Anticommuting sets for a compass model on a graph of six sites and eight bonds

Each site has a spin ½ with Pauli matrices X, Y, Z, and a string is a product of these. Enclose the lowest eigenvalue E₀ of
  (a) H = −X₁X₂ − Z₂Z₃ − Z₂Z₄ − Y₂Y₅ − X₃X₅ − X₃X₆ − X₄X₅ − Y₄Y₆
  (b) H = 3X₁X₂ + Y₂Y₃ + 3Z₂Z₄ + 4X₂X₅ + 4Z₃Z₅ + X₃X₆ + 4Y₄Y₅ + X₄X₆

Bounds are rounded outwards (lower ones down, upper ones up). Percentages come from the rounded numbers as printed.

(a) Giving each term its own lowest eigenvalue, E₀ ≥ −8. These terms anticommute:
  X₁X₂ with Z₂Z₃, Z₂Z₄, Y₂Y₅
  Z₂Z₃ with Y₂Y₅, X₃X₅, X₃X₆
  Z₂Z₄ with Y₂Y₅, X₄X₅, Y₄Y₆
  Y₂Y₅ with X₃X₅, X₄X₅
  X₃X₆ with Y₄Y₆
  X₄X₅ with Y₄Y₆
A sum Σ aP of mutually anticommuting strings squares to Σ a², so it is at least −√(Σ a²). Splitting the terms into such groups,
  −Z₂Z₃ − X₃X₅ − Y₂Y₅ ≥ −√(1 + 1 + 1) = −√3
  −Z₂Z₄ − X₄X₅ − Y₄Y₆ ≥ −√(1 + 1 + 1) = −√3
  −X₁X₂ − X₃X₆ ≥ −2 (term by term)
and E₀ ≥ −2 − 2√3 ≥ −5.4642.

Putting a = ⟨P⟩ gives Σ⟨P⟩² ≤ 1 on any such set. These inequalities can be added with weights, even where the sets overlap. The weighted sets
  1 × {X₁X₂, Z₂Z₃, Y₂Y₅}
  2 × {X₁X₂, Z₂Z₄, Y₂Y₅}
  3 × {Z₂Z₃, Y₂Y₅, X₃X₅}
  1 × {Z₂Z₃, X₃X₆}
  3 × {Z₂Z₄, X₄X₅, Y₄Y₆}
  2 × {X₃X₆, Y₄Y₆}
add up to 3⟨X₁X₂⟩² + 5⟨Z₂Z₃⟩² + 5⟨Z₂Z₄⟩² + 6⟨Y₂Y₅⟩² + 3⟨X₃X₅⟩² + 3⟨X₃X₆⟩² + 3⟨X₄X₅⟩² + 5⟨Y₄Y₆⟩² ≤ 12. By Cauchy–Schwarz, with each squared coupling divided by its coefficient in that sum,
  ⟨H⟩² ≤ 12·(1/3 + 1/5 + 1/5 + 1/6 + 1/3 + 1/3 + 1/3 + 1/5) = 126/5,
so E₀ ≥ −3√70/5 ≥ −5.0200.

For an upper bound, start from the uniform mixture with X₁X₂ = X₃X₅ = X₄X₅ = X₃X₆ = 1. With c = cos θ and s = sin θ, U = exp(iθG/2) has U†PU = cP + i·sPG if P anticommutes with G. Apply U in turn for
  G = Z₄X₅Y₆, c₁ = 15/17, s₁ = −8/17
  G = X₁Y₂Z₄, c₂ = 12/13, s₂ = 5/13
  G = Z₂Y₃X₅, c₃ = 12/13, s₃ = 5/13
  G = Y₂X₃Z₅, c₄ = 24/25, s₄ = −7/25
Only products of the fixed strings have nonzero means in the starting state, so ⟨X₁X₂⟩ = c₂c₃c₄ = 3456/4225, ⟨Z₂Z₃⟩ = s₃ = 5/13, ⟨Z₂Z₄⟩ = s₂c₄ = 24/65, ⟨Y₂Y₅⟩ = −c₃s₄ = 84/325, ⟨X₃X₅⟩ = c₃c₄ = 288/325, ⟨X₃X₆⟩ = c₁c₃ = 180/221, ⟨X₄X₅⟩ = c₁c₂c₄ = 864/1105, ⟨Y₄Y₆⟩ = −s₁c₂ = 96/221. This gives ⟨H⟩ = −3456/4225 − 5/13 − 24/65 − 84/325 − 288/325 − 180/221 − 864/1105 − 96/221 ≤ −4.7472.

Hence −5.0200 ≤ E₀ ≤ −4.7472, a gap of 5.7% of the trial energy's depth below the spectrum's mean (at 0). Numerically (uncertified) E₀ ≈ −4.7785, so the lower bound has 89% of the slack.

(b) Term by term, E₀ ≥ −21. These terms anticommute:
  X₁X₂ with Y₂Y₃, Z₂Z₄
  Y₂Y₃ with Z₂Z₄, X₂X₅, Z₃Z₅, X₃X₆
  Z₂Z₄ with X₂X₅, Y₄Y₅, X₄X₆
  X₂X₅ with Z₃Z₅, Y₄Y₅
  Z₃Z₅ with X₃X₆, Y₄Y₅
  Y₄Y₅ with X₄X₆
Grouping the terms,
  3X₁X₂ + Y₂Y₃ + 3Z₂Z₄ ≥ −√(9 + 1 + 9) = −√19
  4X₂X₅ + 4Z₃Z₅ + 4Y₄Y₅ ≥ −√(16 + 16 + 16) = −4√3
  X₃X₆ + X₄X₆ ≥ −2 (term by term)
and E₀ ≥ −2 − 4√3 − √19 ≥ −13.2872.

The weighted sets
  3 × {X₁X₂, Y₂Y₃, Z₂Z₄}
  5 × {X₂X₅, Z₃Z₅, Y₄Y₅}
  1 × {Y₂Y₃, Z₃Z₅, X₃X₆}
  1 × {Z₂Z₄, Y₄Y₅, X₄X₆}
add up to 3⟨X₁X₂⟩² + 4⟨Y₂Y₃⟩² + 4⟨Z₂Z₄⟩² + 5⟨X₂X₅⟩² + 6⟨Z₃Z₅⟩² + ⟨X₃X₆⟩² + 6⟨Y₄Y₅⟩² + ⟨X₄X₆⟩² ≤ 10. By Cauchy–Schwarz,
  ⟨H⟩² ≤ 10·(9/3 + 1/4 + 9/4 + 16/5 + 16/6 + 1 + 16/6 + 1) = 481/3,
so E₀ ≥ −12.6623.

For an upper bound, take these blocks side by side (unnormalized, with Z = 1 on ↑):
  3|↑↑⟩ − 4|↑↓⟩ + 3|↓↑⟩ − 4|↓↓⟩ on sites 1 and 2, with ⟨X₂⟩ = ⟨X₁X₂⟩ = −24/25, ⟨Y₂⟩ = 0, ⟨Z₂⟩ = −7/25
  2|↑↑↑⟩ + 5|↑↑↓⟩ − 2|↑↓↑⟩ − |↑↓↓⟩ − 4|↓↑↑⟩ − 3|↓↑↓⟩ + 3|↓↓↑⟩ on sites 3, 4 and 5, with ⟨X₃⟩ = −29/34, ⟨Y₃⟩ = 0, ⟨X₄⟩ = −21/34, ⟨Z₄⟩ = 10/17, ⟨X₅⟩ = 12/17, ⟨Z₃Z₅⟩ = ⟨Y₄Y₅⟩ = −1/2
  |↑⟩ + |↓⟩ on site 6, with ⟨X₆⟩ = 1
A term's mean is the product of its parts' means in the blocks. This gives ⟨H⟩ = 3·(−24/25) + 3·(−7/25)·(10/17) + 4·(−24/25)·(12/17) + 4·(−1/2) − 29/34 + 4·(−1/2) − 21/34 = −4911/425 ≤ −11.5552.

Hence −12.6623 ≤ E₀ ≤ −11.5552, a gap of 9.6% of the trial energy's depth below the spectrum's mean (at 0). Numerically E₀ ≈ −12.0903, so the lower bound has 52% of the slack.